Bounds from closed walks for the Hubbard model on a chain with four-rings and three sites per cell at n = 1

Spin-½ electrons move on an infinite one-dimensional lattice with sites A, B and C in each cell. Each cell's bonds, with the far end's cell offset in brackets, are of three types:
  α: A–C, with t = 1
  β: A–C(1), C–A(1), with t = 1
  γ: A–B, A–B(1), with t = 2
Coordination numbers are 5 for A, 2 for B, and 3 for C.

  H = −Σ_bonds t T_ij + Σ_sites U d_i,

with T_ij = Σ_σ (c†_iσ c_jσ + h.c.), n_i = n_i↑ + n_i↓ and d_i = n_i↑ n_i↓. Here U = 4. There is n = 1 electron per site, and e is the ground-state energy per site. What do closed walks prove about e and ⟨d⟩?

Bounds are rounded outwards (lower ones down, upper ones up). Gaps come from the printed bounds, as does the percentage after “at least”, which is rounded down.

The Langer–Mattis bound. The lattice is bipartite, with A on one side and B and C on the other, so averaging over particle–hole conjugation makes every ⟨n_iσ⟩ = ½. Then b_iσ = (2n_i,−σ − 1)c_iσ has {b, b†} = 1 and ⟨{c, b†}⟩ = 0, so c and b obey Pauli's principle as two orbitals would. Since d = (c†b + b†c)/4 + n_σ/2, H is quadratic in them apart from U/4 per site, and a level ε of the hopping matrix gives the block [[ε, 0.5], [0.5, 0]] for each spin. Filling the negative levels gives
  e ≥ 1 − avg √(ε² + 1),
where avg is the mean over that matrix's spectrum. The Fermi sea in a staggered magnetic field ±Δ has ⟨d_i⟩ = ¼ − m_i², m_i being its staggered shift of ⟨n_i↑⟩. With |U|m² ≥ 2Δm − Δ²/|U|,
  e ≤ 1 + Δ²/4 − avg √(ε² + Δ²).

At wave number k the levels solve ε³ − (11 + 12 cos k + 2 cos 2k)ε = 0. Let w count the walks of j steps to each site, weighted by the product of their t. Then Σw², averaged over the start, is M_2j = avg ε^2j.
  From A, by j:
    1: 2 on B, B(1); 1 on C(−1), C, C(1). Σw² = 11.
    2: 11 on A; 6 on A(−1), A(1); 1 on A(−2), A(2). Σw² = 195.
    3: 34 on B, B(1); 23 on C; 18 on C(−1), C(1); 14 on B(−1), B(2); 7 on C(−2), C(2); 2 on B(−2), B(3); 1 on C(−3), C(3). Σw² = 3989.
    4: 195 on A; 144 on A(−1), A(1); 58 on A(−2), A(2); 12 on A(−3), A(3); 1 on A(−4), A(4). Σw² = 86515.
    5: 678 on B, B(1); 483 on C; 404 on B(−1), B(2); 397 on C(−1), C(1); 214 on C(−2), C(2); 140 on B(−2), B(3); 71 on C(−3), C(3); 26 on B(−3), B(4); 13 on C(−4), C(4); 2 on B(−4), B(5); 1 on C(−5), C(5). Σw² = 1936881.
  From B, by j:
    1: 2 on A(−1), A. Σw² = 8.
    2: 8 on B; 4 on B(−1), C(−1), C, B(1); 2 on C(−2), C(1). Σw² = 136.
    3: 34 on A(−1), A; 14 on A(−2), A(1); 2 on A(−3), A(2). Σw² = 2712.
    4: 136 on B; 96 on B(−1), B(1); 82 on C(−1), C; 50 on C(−2), C(1); 32 on B(−2), B(2); 16 on C(−3), C(2); 4 on B(−3), B(3); 2 on C(−4), C(3). Σw² = 57976.
    5: 678 on A(−1), A; 404 on A(−2), A(1); 140 on A(−3), A(2); 26 on A(−4), A(3); 2 on A(−5), A(4). Σw² = 1286360.
  From C, by j:
    1: 1 on A(−1), A, A(1). Σw² = 3.
    2: 4 on B, B(1); 3 on C; 2 on B(−1), C(−1), C(1), B(2); 1 on C(−2), C(2). Σw² = 59.
    3: 23 on A; 18 on A(−1), A(1); 7 on A(−2), A(2); 1 on A(−3), A(3). Σw² = 1277.
    4: 82 on B, B(1); 59 on C; 50 on B(−1), B(2); 48 on C(−1), C(1); 26 on C(−2), C(2); 16 on B(−2), B(3); 8 on C(−3), C(3); 2 on B(−3), B(4); 1 on C(−4), C(4). Σw² = 28539.
    5: 483 on A; 397 on A(−1), A(1); 214 on A(−2), A(2); 71 on A(−3), A(3); 13 on A(−4), A(4); 1 on A(−5), A(5). Σw² = 650521.
Carried on to j = 6, this gives M_2 = (11 + 8 + 3)/3 = 22/3, M_4 = (195 + 136 + 59)/3 = 130, M_6 = (3989 + 2712 + 1277)/3 = 7978/3, M_8 = (86515 + 57976 + 28539)/3 = 173030/3, M_10 = 1291254 and M_12 = 29494174.

In x = ε², the square root has negative even derivatives and positive odd ones. So Gauss's quadrature overestimates its mean, and Radau's, with an extra node at x = 0, underestimates it.
  One Gauss node, at M_2: e ≥ 1 − √(22/3 + 1) ≥ −1.8868.
  One Radau node, at M_4/M_2 = 195/11 with weight M_2²/M_4 = 242/585, and Δ = 1.4: 1 + 0.49 − (343/585) × 1.4 − (242/585)√(195/11 + 1.96) gives e ≤ −1.1663.
More nodes are zeros of the orthogonal polynomials P_(j+1) = εP_j − a_j P_(j−1), with a_j = 22/3, 343/33, 17562/3773, ≈7.3089, ≈5.4459, ≈7.1743. Numbers marked ≈ are rounded from exact fractions, which the later steps use. An equation with ≈ has rounded coefficients, and the nodes solve the exact one. Each sum is of weight × square root, and its bound is certified from unrounded values.
  Gauss, to M_6: 343x² − 7677x + 11708 = 0 at 1.64615 and 20.73578; 0.70208 × 1.62670 + 0.29792 × 4.66216 ≈ 2.53102, so e ≥ −1.5311.
  Radau, to M_8, Δ = 1.32: 2927x² − 86905x + 479152 = 0 at 7.31644 and 22.37437; 0.46407 × 1.32000 + 0.30933 × 3.00979 + 0.22660 × 4.91088 ≈ 2.65640, so e ≤ −1.2208.
  Gauss, to M_10: x³ − 35.137x² + 285.59x − 185.89 ≈ 0 at 0.71201, 11.28065 and 23.14407; 0.58476 × 1.30844 + 0.22703 × 3.50438 + 0.18821 × 4.91366 ≈ 2.48552, so e ≥ −1.4856.
  Radau, to M_12, Δ = 1.28: x³ − 42.311x² + 498.6x − 1360.3 ≈ 0 at 3.90005, 14.72726 and 23.68367; 0.40065 × 1.28000 + 0.26783 × 2.35339 + 0.17449 × 4.04545 + 0.15703 × 5.03210 ≈ 2.63922, so e ≤ −1.2296.
Walks of 16 steps give −1.4748 ≤ e ≤ −1.2313, and of 24 steps give −1.4705 ≤ e ≤ −1.2317, and of 32 steps give −1.4700 ≤ e ≤ −1.2318, in <0.1 s. By Radau's rule the lower formula is at most −1.4699.

Anderson's bound instead spreads one cell of H − μN over equivalent terms of an operator h on the sites A0 A1 B1 C1 A2 B2, numbered from 1, and takes its lowest level over all particle numbers. Sites are named by position, so B1 is site B of cell 1. The best weights, at μ = 2, round to
  h = −T_24 − 2(T_14 + T_45)/2 − 2.34(T_13 + T_56)/2 − 1.66(T_23 + T_26)/2 + 3.43(d_1 + d_5)/2 + 0.57 d_2 + 4(d_3 + d_6)/2 + 4 d_4 − 1.71(n_1 + n_5)/2 − 0.29 n_2 − 2(n_3 + n_6)/2 − 2 n_4.
With 0, 1, 2, … electrons the lowest levels are about 0.00, −3.59, −6.69, −8.60, −10.12, −10.81, −11.149, −10.82, −10.13, −8.60, −6.69, −3.59, 0.00. The proved minimum gives e ≥ [−11.1487 + 2 × 3]/3 ≥ −1.7163.
Below, U varies, and the best bounds' gap is relative to |upper bound|.
U | Langer–Mattis | cluster | upper bound | gap
1 | −1.8480 | −2.2504 | −1.7823 | 3.7%
2 | −1.7040 | −2.0517 | −1.5783 | 8.0%
4 | −1.4700 | −1.7163 | −1.2318 | 19%
8 | −1.1358 | −1.2249 | −0.7974 | 42%
16 | −0.7539 | −0.7185 | −0.4407 | 63%
The cluster is better at U = 16. At large U the two formulas tend to −(44/3)/|U| and −(22/3)/|U|.

At U = 4, a matrix-product state of bond dimension 100 improves the upper bound to −1.3329, so at least 42% of the gap between the two 32-step bounds lies on the upper side. Thus −1.4700 ≤ e ≤ −1.3329. The lower bound comes from walks of 32 steps, by a separate certificate that is not shown. Since e is concave in U with slope ⟨d⟩, the chord to U = 16 gives ⟨d⟩ ≥ (−0.7185 + 1.3329)/12 ≥ 0.051, and that to U = 1 gives ⟨d⟩ ≤ (−1.3329 + 1.8480)/3 ≤ 0.172. Uncertified, the lower formula's slope is 0.103, and the best trial state has 0.134.